Four strictly correlated electrons in a dot of 14 squares

In the continuous plane, the density ρ is constant on unit squares, listed with their lowest corners: A (1,0) 0.4, B (2,0) 0.5, C (1,1) 0.5, D (2,1) 0.3, E (3,1) 0.2, F (4,1) 0.1, G (0,2) 0.5, H (1,2) 0.3, J (2,2) 0.1, K (3,2) 0.2, L (4,2) 0.4, M (0,3) 0.2, P (1,3) 0.1, Q (2,3) 0.2. Pairs at distance d repel with w = 1/d. V is the least mean repulsion of any plan, a joint distribution of the 4 positions with density ρ.

Bounds on V are rounded outwards (lower ones down, upper ones up). Gaps come from the printed numbers.

With ∫rρ = (8.7, 7.6) and ∫r²ρ ≈ 43.867, the mean d² of a pair is at most (2/3)(43.867 − 133.45/4) = 7.003, which would need a fixed centre of mass. As w is falling and convex in d², V ≥ 2.267.

A plan on cell centres becomes a continuous one, with the same distances, when all particles slide together across their cells. This one gives V ≤ 2.770:
probability | cells | d² | repulsion, rounded
0.1 | ADGQ | 2, 5, 10, 5, 4, 5 | 0.7071 + 0.4472 + 0.3162 + 0.4472 + 0.5000 + 0.4472 = 2.8649
0.2 | ADHL | 2, 4, 13, 2, 5, 9 | 0.7071 + 0.5000 + 0.2774 + 0.7071 + 0.4472 + 0.3333 = 2.9721
0.1 | AEHM | 5, 4, 10, 5, 13, 2 | 0.4472 + 0.5000 + 0.3162 + 0.4472 + 0.2774 + 0.7071 = 2.6951
0.1 | BCGK | 2, 8, 5, 2, 5, 9 | 0.7071 + 0.3536 + 0.4472 + 0.7071 + 0.4472 + 0.3333 = 2.9955
0.1 | BCGL | 2, 8, 8, 2, 10, 16 | 0.7071 + 0.3536 + 0.3536 + 0.7071 + 0.3162 + 0.2500 = 2.6876
0.1 | BCKM | 2, 5, 13, 5, 5, 10 | 0.7071 + 0.4472 + 0.2774 + 0.4472 + 0.4472 + 0.3162 = 2.6423
0.1 | BCLP | 2, 8, 10, 10, 4, 10 | 0.7071 + 0.3536 + 0.3162 + 0.3162 + 0.5000 + 0.3162 = 2.5093
0.1 | BFGJ | 5, 8, 4, 17, 5, 4 | 0.4472 + 0.3536 + 0.5000 + 0.2425 + 0.4472 + 0.5000 = 2.4905
0.1 | CEGQ | 4, 2, 5, 10, 5, 5 | 0.5000 + 0.7071 + 0.4472 + 0.3162 + 0.4472 + 0.4472 = 2.8649

For a lower bound, take any plan and round each coordinate up or down at random, independently and without bias, to a mesh of spacing h. That adds a variance of h²/6 on average, so if w″ ≤ κ the repulsion rises by at most κh²/6 for each pair and axis, or 2κh² in all. Lowering 1/d to (3c² − d²)/(2c³) for d < c makes κ = 2/c³. Whatever the plan, each cell's weight goes equally to its corners, giving node occupations m. So for any potential u on the nodes, the rounded plan costs at least the mesh bound, Σmu + min(repulsion − Σu), minimized over all their configurations. For h = 1 and c = 2.4, with an optimal u rounded:
y = 0, x = 1, 2, 3: m = 0.1, 0.225, 0.125; u = 0.206, 0.326, 0.274
y = 1, x = 1, 2, 3, 4, 5: m = 0.225, 0.425, 0.25, 0.075, 0.025; u = 0.479, 0.602, 0.537, 0.287, 0.003
y = 2, x = 0, 1, 2, 3, 4, 5: m = 0.125, 0.325, 0.3, 0.2, 0.225, 0.125; u = 0.257, 0.549, 0.71, 0.606, 0.348, 0.051
y = 3, x = 0, 1, 2, 3, 4, 5: m = 0.175, 0.275, 0.175, 0.125, 0.15, 0.1; u = 0.176, 0.427, 0.55, 0.475, 0.222, 0
y = 4, x = 0, 1, 2, 3: m = 0.05, 0.075, 0.075, 0.05; u = 0.004, 0.16, 0.225, 0.183
Rounded down, Σmu is 1.6524 and the minimum is 0.6867, with particles at (1, 0), (3, 2), (3, 2) and (0, 3).

Finer meshes, with upper bounds from sliding plans across cells of side h (the best of which stands for V in gap/V), give
h | nodes | c | mesh bound | 2κh², rounded up | V ≥ | V ≤ | gap/V | time
1 | 24 | 2.4 | 2.339 | 0.290 | 2.049 | 2.770 | 28% | 0.06 s
1/2 | 75 | 2 | 2.502 | 0.125 | 2.377 | 2.636 | 9.9% | 1 s
1/3 | 154 | 1.9 | 2.538 | 0.065 | 2.473 | 2.612 | 5.3% | 13 s

Averages over the finest plan (uncertified):
one electron in | the others' centre | nearest neighbour
A, around (1.5, 0.5) | (2.4, 2.3) | 1.7
B, around (2.5, 0.5) | (2.0, 2.4) | 1.7
C, around (1.5, 1.5) | (2.3, 2.1) | 1.7
D, around (2.5, 1.5) | (2.2, 2.0) | 1.7
E, around (3.5, 1.5) | (1.5, 2.1) | 1.9
F, around (4.5, 1.5) | (1.6, 2.0) | 2.4
G, around (0.5, 2.5) | (2.7, 1.7) | 1.8
H, around (1.5, 2.5) | (2.5, 1.7) | 1.8
J, around (2.5, 2.5) | (2.1, 1.6) | 1.8
K, around (3.5, 2.5) | (1.5, 1.7) | 2.1
L, around (4.5, 2.5) | (1.6, 1.6) | 2.4
M, around (0.5, 3.5) | (2.4, 1.5) | 2.1
P, around (1.5, 3.5) | (2.5, 1.5) | 1.9
Q, around (2.5, 3.5) | (2.0, 1.5) | 2.1